A ring of 22 squares around 1/3 of a flux quantum

· · · · A B ·
· C D E F G H
I J ○ K L M N
O P Q R S · ·
· T U V · · ·

A flux f = 1/3 threads the hole ○, and the lettered unit squares are field-free, with Neumann walls. Bound the lowest eigenvalue λ₁ of the continuum magnetic Laplacian.

Bounds, including those on the difference between two levels, are rounded outwards (lower ones down, upper ones up). Gaps and that difference come from the printed bounds.

For an upper bound, let ψ have constant modulus, and let its phase change only across the strips from the hole to the outside: D of length 1; IJ and QU of length 2; KLMN of length 4. They add like resistors, to Σ1/length = 9/4, so λ₁ ≤ (2π/3)²/(22×9/4) ≤ 0.0887.

From below, split ψ into its means on the squares and a remainder, which costs at least π². That gives 1/λ₁ ≤ 1/a + 1/π², where a is the lowest level of the squares' graph Laplacian, with the phase 2π/3 on PQ and TU. Less 0.0273, that matrix has these Gaussian pivots:

square | neighbours | diagonal | pivot
A | B F | 1.9727 | 1.973
B | A G | 1.9727 | 1.466
C | D J | 1.9727 | 1.973
D | C E | 1.9727 | 1.466
E | D F K | 2.9727 | 2.290
F | A E G L | 3.9727 | 2.854
G | B F H M | 3.9727 | 2.656
H | G N | 1.9727 | 1.596
I | J O | 1.9727 | 1.973
J | C I P | 2.9727 | 1.721
K | E L R | 2.9727 | 2.431
L | F K M S | 3.9727 | 2.918
M | G L N | 2.9727 | 1.950
N | H M | 1.9727 | 0.475
O | I P | 1.9727 | 1.312
P | J O Q T | 3.9727 | 2.081
Q | P R U | 2.9727 | 2.492
R | K Q S V | 3.9727 | 2.959
S | L R | 1.9727 | 0.640
T | P U | 1.9727 | 1.373
U | Q T V | 2.9727 | 1.376
V | R U | 1.9727 | 0.00017

All 22 are positive, so a > 0.0273 and λ₁ ≥ 0.0272. On Crouzeix–Raviart triangles of diameter h:

h | edges | Liu's bound | linear Ritz | gap/Ritz | time
1 | 146 | 0.0300 | 0.0392 | 23% | 20 ms
1/2 | 556 | 0.0324 | 0.0362 | 10% | 30 ms
1/4 | 2168 | 0.0334 | 0.0350 | 4.6% | 60 ms
1/8 | 8560 | 0.03390 | 0.03449 | 1.7% | 0.4 s

Given Liu's bound on a higher level, Lehmann–Goerisch with quartic elements encloses two.

f | graph bound | given | λ₁ | λ₂ | strips' bound
1/10 | 0.00277 | λ₃ ≥ 0.543 | 0.003511 to 0.003512 | 0.1801 to 0.1802 | 2π²/2475 ≤ 0.00798
1/5 | 0.0107 | λ₃ ≥ 0.515 | 0.01359 to 0.01360 | 0.1700 to 0.1701 | 8π²/2475 ≤ 0.0320
3/10 | 0.0227 | λ₃ ≥ 0.49 | 0.02863 to 0.02864 | 0.1547 to 0.1548 | 2π²/275 ≤ 0.0718
1/3 | 0.0272 | λ₃ ≥ 0.483 | 0.03419 to 0.03420 | 0.1490 to 0.1491 | 8π²/891 ≤ 0.0887
2/5 | 0.0356 | λ₃ ≥ 0.473 | 0.04472 to 0.04473 | 0.1381 to 0.1382 | 32π²/2475 ≤ 0.128
9/20 | 0.0403 | λ₃ ≥ 0.469 | 0.05055 to 0.05056 | 0.1321 to 0.1322 | 9π²/550 ≤ 0.162
1/2 | 0.0422 | λ₃ ≥ 0.467 | 0.05278 to 0.05279 | 0.1298 to 0.1299 | 2π²/99 ≤ 0.200

At f = 1/2 they avoid crossing by 0.0770 to 0.0772, and the lower quartic state has these probabilities, in percent and uncertified:

  ·   ·   ·   · 7.6 8.3   ·
  · 0.1 1.2 4.1 6.7 8.2 9.0
0.7 0.4   ○ 4.7 6.3 8.0 8.9
1.2 1.6 3.0 4.5 5.7   ·   ·
  · 2.5 3.2 4.1   ·   ·   ·